Three charges with a screening length of 20: a lower bound from the local energy, built term by term

Particles 1, 2 and 3 move with masses 10, 10 and 1 and charges −1, −1 and 1, and their centre of mass is at rest. The distances of 1 and 2 from 3 are a and b, and from each other u. Throughout, ∇² stands for Σ∇ᵢ²/mᵢ and ∇f·∇g for Σ∇ᵢf·∇ᵢg/mᵢ, summed over the moving particles. A plasma screens each interaction over a length of 20. E is the ground-state energy. In units with ħ = 1, in which the Coulomb energy of unit charges at unit distance is 1,
  H = −∇²/2 + V, with V = −exp(−0.05a)/a − exp(−0.05b)/b + exp(−0.05u)/u.
A large variational calculation gives E ≈ −0.453562 (computed). The task is to prove a lower bound without a basis set.

For x ≥ 0, 1 − 2x/(2 + x) ≤ exp(−x) ≤ 1 − 12x/(12 + 6x + x²). So for lower bounds V may be replaced by the smaller, rational
  V = −1/a − 1/b + 1/u − 2/(40 + u) + 240/(4800 + 120a + a²) + 240/(4800 + 120b + b²).
The configurations are |a − b| ≤ u ≤ a + b. The cosines of the triangle's angles at 1, 2 and 3 are c₁ = (a² + u² − b²)/(2au), c₂ = (b² + u² − a²)/(2bu) and c = (a² + b² − u²)/(2ab). The lowest state is unique and has no nodes, so it is a function of a, b and u that is symmetric in a and b. With Δ = ∇²,
  |∇a|² = 11/10, |∇b|² = 11/10, |∇u|² = 1/5, ∇a·∇b = c, ∇a·∇u = c₁/10, ∇b·∇u = c₂/10, Δa = 11/(5a), Δb = 11/(5b), Δu = 2/(5u).

The local energy of φ = exp(−S) is
  W = Hφ/φ = V + ΔS/2 − |∇S|²/2.
For any state ψ of this form, integration by parts gives ⟨ψ|H − W|ψ⟩ = ∫|∇ψ − ψ∇φ/φ|²/2 ≥ 0, so E ≥ inf W (Barta's inequality). Here S must be finite inside the region. It may have cusps, but no kink across a surface, which would add a delta function to W. W is concave in the coefficients of S, so optimizing them is a convex problem with one constraint for each configuration, and only a few constraints are active. Adding a multiple of f to S changes W at the rate Δf/2 − ∇S·∇f. It can raise the best bound by at most its coefficient times the sum of these rates, weighted by the active constraints' Lagrange multipliers. Limits are for ε → 0⁺. Where W diverges, the constraint is that its leading coefficient is not negative, and the rates are those of that coefficient. The rates use the printed coefficients. Multipliers and optimized values are only computed. The multipliers add up to 1, apart from those where W diverges, and negligible ones are left out. “Proved” means that W ≥ the bound, with its denominators cleared, was verified rigorously for all configurations by Bernstein subdivision. Proved bounds are rounded down, and the gaps and their percentages come from the bounds and E as printed.

Start with S = α(a + b) + βu, for which
  W = (11α − 10)/(10a) + (11α − 10)/(10b) + (β + 5)/(5u) − 11α²/10 − β²/10 − α²c − αβc₁/10 − αβc₂/10 − 2/(40 + u) + 240/(4800 + 120a + a²) + 240/(4800 + 120b + b²).
With β = 0.01 and α = 0.91, E ≥ −1.75 is proved, which leaves a gap of 1.3 to the computed E.
At the optimum, the active constraints are:
  (1) a = 2/ε, b = 1/ε, u = 1/ε (both far away, in line on the same side of 3): W → −2.1α² − 0.1β², multiplier 1
  (2) a = 2 + ε, b = ε, u = 2 (particle 2 at 3, in line on the same side of 3): εW → 1.1α − 1, multiplier 3.5

Each new term comes from a scan of simple ones, with constants sized from the variational wave function. Every candidate in turn is added, with all the coefficients roughly optimized, and one is picked by how much of the gap it closes, with a penalty for a long Δf. The other candidates shown are sampled afterwards, favouring those that gain, but leaving out any that beat it or nearly tie. Pairs of the candidates shown are tried too, though some may be skipped. A pair is kept only if it looks clearly better than those tried that include the term picked and have no tiny coefficient. The search also tries dropping a term that it added earlier, or changing any constant in it. These tries are reported only when they are adopted.

Round 1. About 120 candidates are tried for a term γf, including these:
  f = 1/(10 + a + b + u), Δf = −11/(5a(10 + a + b + u)²) − 11/(5b(10 + a + b + u)²) − 2/(5u(10 + a + b + u)²) + 2(12 + 10c + c₁ + c₂)/(5(10 + a + b + u)³).
  f = ab/(a + b), Δf = (11a⁴ + 10a³b + 10ab³ − 10abu² + 11b⁴)/(5ab(a + b)³).
  f = ab/(a + b + u), Δf = 11a/(5b(a + b + u)) + 11b/(5a(a + b + u)) + 2c/(a + b + u) − a(22 + 10c + c₂)/(5(a + b + u)²) − 2ab/(5u(a + b + u)²) − b(22 + 10c + c₁)/(5(a + b + u)²) + 2ab(12 + 10c + c₁ + c₂)/(5(a + b + u)³).
  f = u²/(10 + a + b + u), Δf = 6/(5(10 + a + b + u)) − 11u²/(5a(10 + a + b + u)²) − 11u²/(5b(10 + a + b + u)²) − 2u(3 + c₁ + c₂)/(5(10 + a + b + u)²) + 2u²(12 + 10c + c₁ + c₂)/(5(10 + a + b + u)³).
  f = ln(2 + a) + ln(2 + b), Δf = 11/(5a(2 + a)) − 11/(10(2 + a)²) + 11/(5b(2 + b)) − 11/(10(2 + b)²).
With all the coefficients optimized again:
  f | rates at (1), (2) | weighted sum | best γ | bound
  1/(10 + a + b + u) | 0, −0.0056 | −0.020 | no gain (meaning under about 1% of what is left to gain)
  ab/(a + b) | −1.1, 1.1 | 2.8 | 0.25 | −1.30
  ab/(a + b + u) | −0.96, 0.55 | 0.97 | 0.58 | −1.25
  u²/(10 + a + b + u) | 0.24, −0.022 | 0.16 | no gain
  ln(2 + a) + ln(2 + b) | 0, 0.55 | 1.9 | 2.7 | −0.87
Keep ln(2 + a) + ln(2 + b), so that S = α(a + b) + βu + γ(ln(2 + a) + ln(2 + b)).
With γ = 2.7, β = 0.6 and α = −0.15, E ≥ −0.88 is proved, which leaves a gap of 0.43.
At the optimum, the active constraints are:
  (1) a = 2.7, b = 0.5, u = 2.2 (in line on the same side of 3): multiplier 0.85
  (2) a = 1/ε + 0.635, b = 0.635, u = 1/ε + 1.27 (particle 1 far away, in line on opposite sides of 3): multiplier 0.15
Constraint (2) lies on a = 1/ε + 0.5ℓ, b = 0.5ℓ, u = 1/ε + ℓ for some ℓ, where
  W → (11α − 10)/(5ℓ) + 11γ/(5ℓ(2 + 0.5ℓ)) − (21γ² + 22γ)/(40(2 + 0.5ℓ)²) + 240/(4800 + 60ℓ + 0.25ℓ²) − (α + β + 0.5γ/(2 + 0.5ℓ))²/10.

Round 2. About 120 candidates are tried for a term δf, including these:
  f = ln(5 + a² + b²), Δf = 2(165 + 12a² + 12b² + 10u²)/(5(5 + a² + b²)²).
  f = (a − b)²/(1 + u), Δf = 22(a − b)/(5a(1 + u)) − 22(a − b)/(5b(1 + u)) + 2(11 − 10c)/(5(1 + u)) − 2(a − b)²/(5u(1 + u)²) + 2(a − b)(c₂ − c₁)/(5(1 + u)²) + 2(a − b)²/(5(1 + u)³).
  f = (b − u)/(5 + a) + (a − u)/(5 + b).
  f = au/(a + b + u) + bu/(a + b + u), Δf = (2a³b − a³u + 4a²b² − a²bu + a²u² + 2ab³ − ab²u + au³ − b³u + b²u² + bu³ + 10u⁴)/(5abu(a + b + u)²).
With all the coefficients optimized again:
  f | rates at (1), (2) | weighted sum | best δ | bound
  ln(5 + a² + b²) | −0.35, 0 | −0.30 | −0.72 | −0.70
  (a − b)²/(1 + u) | −2.6, 1.0 | −2.1 | −0.18 | −0.61
  (b − u)/(5 + a) + (a − u)/(5 + b) | −0.19, 0.25 | −0.12 | −2.5 | −0.59
  au/(a + b + u) + bu/(a + b + u) | −0.17, 0.34 | −0.094 | −1.5 | −0.78
Keep (b − u)/(5 + a) + (a − u)/(5 + b), so that S = α(a + b) + βu + γ(ln(2 + a) + ln(2 + b)) + δ((b − u)/(5 + a) + (a − u)/(5 + b)).
With δ = −2.47, γ = 2, β = −0.4 and α = 0.43, E ≥ −0.593 is proved, which leaves a gap of 0.14.
At the optimum, the active constraints are:
  (1) a = 2.58, b = 0.64, u = 2.33 (60° apart as seen from 3): multiplier 0.61
  (2) a = 1/ε + 2.2, b = 2.2, u = 1/ε (particle 1 far away, in line on the same side of 3): multiplier 0.2
  (3) a = 14.8, b = 0.8, u = 15.6 (in line on opposite sides of 3): multiplier 0.19
Constraint (2) lies on a = 1/ε + b, u = 1/ε, where
  W → (11α − 10)/(10b) + 11γ/(10b(2 + b)) − 11γ/(20(2 + b)²) + 240/(4800 + 120b + b²) − 11δ/(5(5 + b)²) + 11δb/(10(5 + b)³) − (β − 0.5γ/(2 + b) − 0.5δ/(5 + b) + 0.5δb/(5 + b)²)²/10 − 21(2α + γ/(2 + b) + δ/(5 + b) − δb/(5 + b)²)²/40.

Round 3. About 120 candidates are tried for a term ηf, including these:
  f = u²/(10 + a + b), Δf = 6/(5(10 + a + b)) − 11u²/(5a(10 + a + b)²) − 11u²/(5b(10 + a + b)²) − 2u(c₁ + c₂)/(5(10 + a + b)²) + 2u²(11 + 10c)/(5(10 + a + b)³).
  f = au/(a + u) + bu/(b + u).
  f = (a − b)²/(1 + u).
  f = (b − u)²/(2 + a)² + (a − u)²/(2 + b)².
  f = (b − u)²/(5 + a)² + (a − u)²/(5 + b)².
With all the coefficients optimized again:
  f | rates at (1), (2), (3) | weighted sum | best η | bound
  u²/(10 + a + b) | 0.017, 2.0, −0.63 | 0.29 | 0.033 | −0.582
  au/(a + u) + bu/(b + u) | −0.025, −0.95, 0.46 | −0.12 | −0.031 | −0.587
  (a − b)²/(1 + u) | −0.85, −0.90, 1.4 | −0.43 | −0.076 | −0.572
  (b − u)²/(2 + a)² + (a − u)²/(2 + b)² | 0.15, −0.23, −0.37 | −0.025 | no gain
  (b − u)²/(5 + a)² + (a − u)²/(5 + b)² | 0.029, −0.083, −0.13 | −0.024 | −0.17 | −0.588
Keep (a − b)²/(1 + u), so that S = α(a + b) + βu + γ(ln(2 + a) + ln(2 + b)) + δ((b − u)/(5 + a) + (a − u)/(5 + b)) + η(a − b)²/(1 + u).
With η = −0.07, δ = −1.86, γ = 1.7, β = −0.4 and α = 0.44, E ≥ −0.578 is proved, which leaves a gap of 0.12.
At the optimum, the active constraints are:
  (1) a = 2.79, b = 0.82, u = 2.5 (61° apart as seen from 3): multiplier 0.74
  (2) a = 201, b = 1, u = 202 (in line on opposite sides of 3): multiplier 0.15
  (3) a = 1802.5, b = 2.5, u = 1800 (in line on the same side of 3): multiplier 0.11
  (4) a = ε + ε², b = ε², u = ε (both at 3, in line on the same side of 3): ε²W → 1.1α + 0.55γ + 0.22δ − 1, multiplier 0.22

Round 4. About 110 candidates are tried for a term ζf, including these:
  f = u²/(2 + a + b)², Δf = 6/(5(2 + a + b)²) − 22u²/(5a(2 + a + b)³) − 22u²/(5b(2 + a + b)³) − 4u(c₁ + c₂)/(5(2 + a + b)³) + 6u²(11 + 10c)/(5(2 + a + b)⁴).
  f = u²/(3 + a + b + u), Δf = 6/(5(3 + a + b + u)) − 11u²/(5a(3 + a + b + u)²) − 11u²/(5b(3 + a + b + u)²) − 2u(3 + c₁ + c₂)/(5(3 + a + b + u)²) + 2u²(12 + 10c + c₁ + c₂)/(5(3 + a + b + u)³).
  f = ln(2 + a + b), Δf = 11/(5a(2 + a + b)) + 11/(5b(2 + a + b)) − (11 + 10c)/(5(2 + a + b)²).
  f = (a − u)²/(2 + a + u) + (b − u)²/(2 + b + u).
  f = b²/(2 + a + u) + a²/(2 + b + u).
  f = abu/(3 + a + b + u)².
  f = u/(2 + a + b), Δf = 2/(5u(2 + a + b)) − (c₁ + c₂)/(5(2 + a + b)²) − 11u/(5a(2 + a + b)²) − 11u/(5b(2 + a + b)²) + 2u(11 + 10c)/(5(2 + a + b)³).
With all the coefficients optimized again:
  f | rates at (1), (2), (3), (4) | weighted sum | best ζ | bound
  u²/(2 + a + b)² | 0.084, −0.011, 0.0022, 0 | 0.061 | 1.3 | −0.535
  u²/(3 + a + b + u) | 0.067, −0.32, 0.55, 0 | 0.062 | 0.12 | −0.567
  ln(2 + a + b) | −0.094, 0.0049, −0.0010, 0.55 | 0.052 | 1.0 | −0.557
  (a − u)²/(2 + a + u) + (b − u)²/(2 + b + u) | 0.37, 0.20, 2.4, 0 | 0.57 | 0.039 | −0.560
  b²/(2 + a + u) + a²/(2 + b + u) | −0.173, 2.38, −1.53, 0 | 0.061 | 0.10 | −0.568
  abu/(3 + a + b + u)² | −0.0067, −0.026, −0.19, 0 | −0.030 | −0.62 | −0.561
  u/(2 + a + b) | 0.067, −0.0054, 0.0011, 0 | 0.049 | 0.86 | −0.548
Keep u²/(2 + a + b)², so that S = α(a + b) + βu + γ(ln(2 + a) + ln(2 + b)) + δ((b − u)/(5 + a) + (a − u)/(5 + b)) + η(a − b)²/(1 + u) + ζu²/(2 + a + b)².
With ζ = 1.3, η = −0.23, δ = 1, γ = 0.73, β = 0.3 and α = 0.35, E ≥ −0.539 is proved, which leaves a gap of 0.085.
At the optimum, the active constraints are:
  (1) a = 3.06, b = 1.13, u = 2.55 (53° apart as seen from 3): multiplier 0.801
  (2) a = 2.4, b = 0.5, u = 2.9 (in line on opposite sides of 3): multiplier 0.19
  (3) a = 1/ε + 5, b = 5, u = 1/ε + 10 (particle 1 far away, in line on opposite sides of 3): multiplier 0.009
  (4) a = ε + ε², b = ε², u = ε (both at 3, in line on the same side of 3): ε²W → 1.1α + 0.55γ + 0.22δ − 1, multiplier 0.11

Round 5. The term (b − u)/(5 + a) + (a − u)/(5 + b) now adds little, as the others alone can reach −0.538.
Drop it, so that S = α(a + b) + βu + γ(ln(2 + a) + ln(2 + b)) + η(a − b)²/(1 + u) + ζu²/(2 + a + b)².
With ζ = 0.95, η = −0.2, γ = 1, β = −0.008 and α = 0.41, E ≥ −0.539 is proved, which leaves a gap of 0.085.
At the optimum, the active constraints are:
  (1) a = 3.22, b = 1.11, u = 2.67 (51° apart as seen from 3): multiplier 0.78
  (2) a = 2.1, b = 0.6, u = 2.7 (in line on opposite sides of 3): multiplier 0.22
  (3) a = ε + ε², b = ε², u = ε (both at 3, in line on the same side of 3): ε²W → 1.1α + 0.55γ − 1, multiplier 0.11

Round 6. About 110 candidates are tried for a term δf, including these:
  f = (a − b)²/(3 + u)², Δf = 22(a − b)/(5a(3 + u)²) − 22(a − b)/(5b(3 + u)²) + 2(11 − 10c)/(5(3 + u)²) − 4(a − b)²/(5u(3 + u)³) + 4(a − b)(c₂ − c₁)/(5(3 + u)³) + 6(a − b)²/(5(3 + u)⁴).
  f = u², Δf = 6/5. It makes ε²W → −2δ²/5 at a = 1/ε + 2, b = 2, u = 1/ε, so δ = 0.
  f = ln(2 + a + b).
  f = abu/(3 + a + b + u)³.
  f = ab/(10 + a + b + u).
  f = au/(a + u) + bu/(b + u).
  f = ab/(3 + a + b + u).
With all the coefficients optimized again:
  f | rates at (1), (2), (3) | weighted sum | best δ | bound
  (a − b)²/(3 + u)² | −0.0273, 0.102, 0 | 0.0011 | no gain
  ln(2 + a + b) | −0.17, 0.46, 0.55 | 0.029 | 0.58 | −0.522
  abu/(3 + a + b + u)³ | −0.0036, 0.0052, 0 | −0.0017 | −9.3 | −0.528
  ab/(10 + a + b + u) | −0.054, 0.13, 0 | −0.014 | −0.81 | −0.532
  au/(a + u) + bu/(b + u) | −0.401, 0.829, 1.1 | −0.0094 | no gain
  ab/(3 + a + b + u) | −0.10, 0.22, 0 | −0.030 | −0.86 | −0.525
Keep ln(2 + a + b), so that S = α(a + b) + βu + γ(ln(2 + a) + ln(2 + b)) + η(a − b)²/(1 + u) + ζu²/(2 + a + b)² + δ ln(2 + a + b).
With δ = 0.6, ζ = 0.8, η = −0.23, γ = 0.25, β = 0.02 and α = 0.492, E ≥ −0.524 is proved, which leaves a gap of 0.070.
At the optimum, the active constraints are:
  (1) a = 2.68, b = 1.05, u = 2.39 (63° apart as seen from 3): multiplier 0.8
  (2) a = 2.58, b = 0.41, u = 2.99 (in line on opposite sides of 3): multiplier 0.15
  (3) a = 470, b = 400, u = 70 (in line on the same side of 3): multiplier 0.05
  (4) a = ε + ε², b = ε², u = ε (both at 3, in line on the same side of 3): ε²W → 1.1α + 0.55γ + 0.55δ − 1, multiplier 0.032

Round 7. About 110 candidates are tried for a term κf, including these:
  f = ln(30 + u²), Δf = 6/(5(30 + u²)) − 4u²/(5(30 + u²)²).
  f = u²/(1 + u), Δf = 6/(5(1 + u)) − 6u/(5(1 + u)²) + 2u²/(5(1 + u)³).
  f = ln(0.5 + a + b − u), Δf = 11/(5a(0.5 + a + b − u)) + 11/(5b(0.5 + a + b − u)) − 2/(5u(0.5 + a + b − u)) − (12 + 10c − c₁ − c₂)/(5(0.5 + a + b − u)²).
  f = ln(3 + a + b + u), Δf = 11/(5a(3 + a + b + u)) + 11/(5b(3 + a + b + u)) + 2/(5u(3 + a + b + u)) − (12 + 10c + c₁ + c₂)/(5(3 + a + b + u)²).
  f = (b − u)²/(5 + a)² + (a − u)²/(5 + b)².
With all the coefficients optimized again:
  f | rates at (1), (2), (3), (4) | weighted sum | best κ | bound
  ln(30 + u²) | 0.0061, −0.013, 0.0012, 0 | 0.0030 | 3.9 | −0.515
  u²/(1 + u) | 0.021, −0.095, 0.045, 0 | 0.0048 | 4.8 | −0.509
  ln(0.5 + a + b − u) | −0.73, 6.1, −0.0026, 2.2 | 0.40 | 0.017 | −0.518
  ln(3 + a + b + u) | −0.0713, 0.311, −0.00215, 0.367 | 0.0012 | no gain
  (b − u)²/(5 + a)² + (a − u)²/(5 + b)² | 0.057, −0.23, −0.0012, 0 | 0.011 | 0.43 | −0.519
Keep u²/(1 + u), so that S = α(a + b) + βu + γ(ln(2 + a) + ln(2 + b)) + η(a − b)²/(1 + u) + ζu²/(2 + a + b)² + δ ln(2 + a + b) + κu²/(1 + u).
With κ = 4.8, δ = 0.6, ζ = 0.7, η = −0.22, γ = 0.3, β = −4.5 and α = 0.467, E ≥ −0.511 is proved, which leaves a gap of 0.057.

In all, S = 0.467(a + b) − 4.5u + 0.3(ln(2 + a) + ln(2 + b)) − 0.22(a − b)²/(1 + u) + 0.7u²/(2 + a + b)² + 0.6 ln(2 + a + b) + 4.8u²/(1 + u)
gives E ≥ −0.511. The gap is 4.4% of the first one. Optimized, all the terms give −0.509, and leaving out one that was added earlier would give:
  without ln(2 + a) + ln(2 + b): −0.523
  without (a − b)²/(1 + u): −0.66
  without u²/(2 + a + b)²: −0.553
  without ln(2 + a + b): −0.526